Concavity between exact solutions for a linear rotor in an axial field

(a) A linear rotor has H = L² + V with V = −(13/2) cos θ − cos²θ, in units of its rotational constant. E₀ is its lowest energy with L_z = 2. Enclose E₀ using nearby potentials whose lowest states are known in closed form.
(b) As in (a), with V = −(39/4) cos θ − (9/4) cos²θ.
(c) As in (a), with V = −13 cos θ − 4 cos²θ.

Bounds, including those on roots, are rounded outwards (lower ones down, upper ones up). Gaps and percentages come from the rounded numbers as printed.

(a) Writing ψ = f(θ) sin²θ e^(2iϕ) turns H into −∇² + V on f, where ∇²f = f″ + 5f′ cot θ, with weight sin⁵θ, and V gains the constant 6. With c = cos θ ∈ [−1, 1] and the constant 6 included, V = −c² − 13c/2 + 6.

Let λ be the coefficient of c in V, here −13/2. The lowest level E(λ) is a minimum of linear functions, so it is concave. With φ = e^c,
  Hφ = [(λ + 6)c + 5]φ
  H(cφ) = [(λ + 8)c² + 11c − 2]φ
  H(c²φ) = [(λ + 10)c³ + 19c² − 4c − 2]φ
At λ = −2N − 6, H keeps polynomials of degree N in c, times φ. The N + 1 eigenfunctions so found have at most N nodes in 0 < θ < π, so they are the lowest.

N = 0, λ = −6: E = 5.

N = 1, λ = −8: the matrix [[5, −2], [−2, 11]] has the characteristic polynomial E² − 16E + 51, with lowest root 8 − √13, between 4.3944 and 4.3945.

N = 2, λ = −10: the matrix [[5, −2, −2], [−4, 11, −4], [0, −2, 19]] has the characteristic polynomial E³ − 35E² + 343E − 837, with lowest root between 3.6713 and 3.6714.

The chord from N = 0 to 1 lies under the curve, so E₀ ≥ (3/4)(5) + (1/4)(4.3944) ≥ 4.8486. The chord from N = 2 to 1, continued, lies over it: E₀ ≤ (7/4)(4.3945) − (3/4)(3.6713) ≤ 4.9369.

A trial state does better. Take f = 1 + 7c/6 + 2c²/3, so that f′ = (−4c/3 − 7/6) sin θ. Averaging over the normalized measure, ⟨cⁿ⁺²⟩/⟨cⁿ⟩ = (n + 1)/(n + 7) and odd moments vanish, so ⟨c²⟩ = 1/7, ⟨c⁴⟩ = 1/21 and ⟨c⁶⟩ = 5/231. Then
  norm = ⟨4c⁴/9 + 14c³/9 + 97c²/36 + 7c/3 + 1⟩ = 4/189 + 97/252 + 1 = 1063/756
  kinetic = ⟨−16c⁴/9 − 28c³/9 + 5c²/12 + 28c/9 + 49/36⟩ = −16/189 + 5/84 + 49/36 = 505/378
  potential = ⟨−4c⁶/9 − 40c⁵/9 − 365c⁴/36 − 757c³/72 + 15c/2 + 6⟩ = −20/2079 − 365/756 + 6 = 727/132
and E₀ ≤ (505/378 + 727/132)/(1063/756) = 56911/11693 < 4.8671.

So 4.8486 ≤ E₀ ≤ 4.8671, a gap of 0.15% of the height above the bottom of the well (12.4). Numerically (uncertified) E₀ ≈ 4.86097. On the same scale the lower bound misses it by 0.10%, and the upper bounds 4.9369 and 4.8671 by 0.61% and 0.049%.

(b) With c = cos θ ∈ [−1, 1] and the constant 6 included, V = −9c²/4 − 39c/4 + 6.

Let λ be the coefficient of c in V, here −39/4. With φ = e^(3c/2),
  Hφ = [(λ + 9)c + 15/4]φ
  H(cφ) = [(λ + 12)c² + 39c/4 − 3]φ
  H(c²φ) = [(λ + 15)c³ + 71c²/4 − 6c − 2]φ
At λ = −3N − 9, H keeps polynomials of degree N in c, times φ.

N = 0, λ = −9: E = 15/4.

N = 1, λ = −12: the matrix [[15/4, −3], [−3, 39/4]] has the characteristic polynomial E² − 27E/2 + 441/16, with lowest root 27/4 − 3√2, between 2.5073 and 2.5074.

N = 2, λ = −15: the matrix [[15/4, −3, −2], [−6, 39/4, −6], [0, −3, 71/4]] has the characteristic polynomial E³ − 125E²/4 + 3843E/16 − 14463/64, with lowest root between 1.09 and 1.0901.

The chord from N = 0 to 1 lies under the curve, so E₀ ≥ (3/4)(3.75) + (1/4)(2.5073) ≥ 3.4393. The chord from N = 2 to 1, continued, lies over it: E₀ ≤ (7/4)(2.5074) − (3/4)(1.09) ≤ 3.5705.

A trial state does better. Take f = 1 + 5c/3 + c², so that f′ = (−2c − 5/3) sin θ. Averaging over the normalized measure, ⟨cⁿ⁺²⟩/⟨cⁿ⟩ = (n + 1)/(n + 7) and odd moments vanish, so ⟨c²⟩ = 1/7, ⟨c⁴⟩ = 1/21 and ⟨c⁶⟩ = 5/231. Then
  norm = ⟨c⁴ + 10c³/3 + 43c²/9 + 10c/3 + 1⟩ = 1/21 + 43/63 + 1 = 109/63
  kinetic = ⟨−4c⁴ − 20c³/3 + 11c²/9 + 20c/3 + 25/9⟩ = −4/21 + 11/63 + 25/9 = 58/21
  potential = ⟨−9c⁶/4 − 69c⁵/4 − 149c⁴/4 − 409c³/12 − 73c²/12 + 41c/4 + 6⟩ = −15/308 − 149/84 − 73/84 + 6 = 1019/308
and E₀ ≤ (58/21 + 1019/308)/(109/63) = 16827/4796 < 3.5086.

So 3.4393 ≤ E₀ ≤ 3.5086, a gap of 0.45% of the height above the bottom of the well (15.5). Numerically (uncertified) E₀ ≈ 3.45876. On the same scale the lower bound misses it by 0.13%, and the upper bounds 3.5705 and 3.5086 by 0.72% and 0.32%.

(c) With c = cos θ ∈ [−1, 1] and the constant 6 included, V = −4c² − 13c + 6.

Let λ be the coefficient of c in V, here −13. With φ = e^(2c),
  Hφ = [(λ + 12)c + 2]φ
  H(cφ) = [(λ + 16)c² + 8c − 4]φ
  H(c²φ) = [(λ + 20)c³ + 16c² − 8c − 2]φ
At λ = −4N − 12, H keeps polynomials of degree N in c, times φ.

N = 0, λ = −12: E = 2.

N = 1, λ = −16: the matrix [[2, −4], [−4, 8]] has the characteristic polynomial E(E − 10), with lowest root 0.

N = 2, λ = −20: the matrix [[2, −4, −2], [−8, 8, −8], [0, −4, 16]] has the characteristic polynomial E³ − 26E² + 112E + 384, with lowest root between −2.2047 and −2.2046.

The chord from N = 0 to 1 lies under the curve, so E₀ ≥ (3/4)(2) ≥ 1.5. The chord from N = 2 to 1, continued, lies over it: E₀ ≤ −(3/4)(−2.2047) ≤ 1.6536.

A rough trial state does no better. Take f = 1 + 3c + 3c², so that f′ = (−6c − 3) sin θ. Averaging over the normalized measure, ⟨cⁿ⁺²⟩/⟨cⁿ⟩ = (n + 1)/(n + 7) and odd moments vanish, so ⟨c²⟩ = 1/7, ⟨c⁴⟩ = 1/21 and ⟨c⁶⟩ = 5/231. Then
  norm = ⟨9c⁴ + 18c³ + 15c² + 6c + 1⟩ = 3/7 + 15/7 + 1 = 25/7
  kinetic = ⟨−36c⁴ − 36c³ + 27c² + 36c + 9⟩ = −12/7 + 27/7 + 9 = 78/7
  potential = ⟨−36c⁶ − 189c⁵ − 240c⁴ − 111c³ + 8c² + 23c + 6⟩ = −60/77 − 80/7 + 8/7 + 6 = −390/77
and E₀ ≤ (78/7 − 390/77)/(25/7) = 468/275 < 1.7019.

So 1.5000 ≤ E₀ ≤ 1.6536, a gap of 0.83% of the height above the bottom of the well (18.5). Numerically (uncertified) E₀ ≈ 1.52336. On the same scale the lower bound misses it by 0.13%, and the upper bounds 1.6536 and 1.7019 by 0.70% and 0.97%.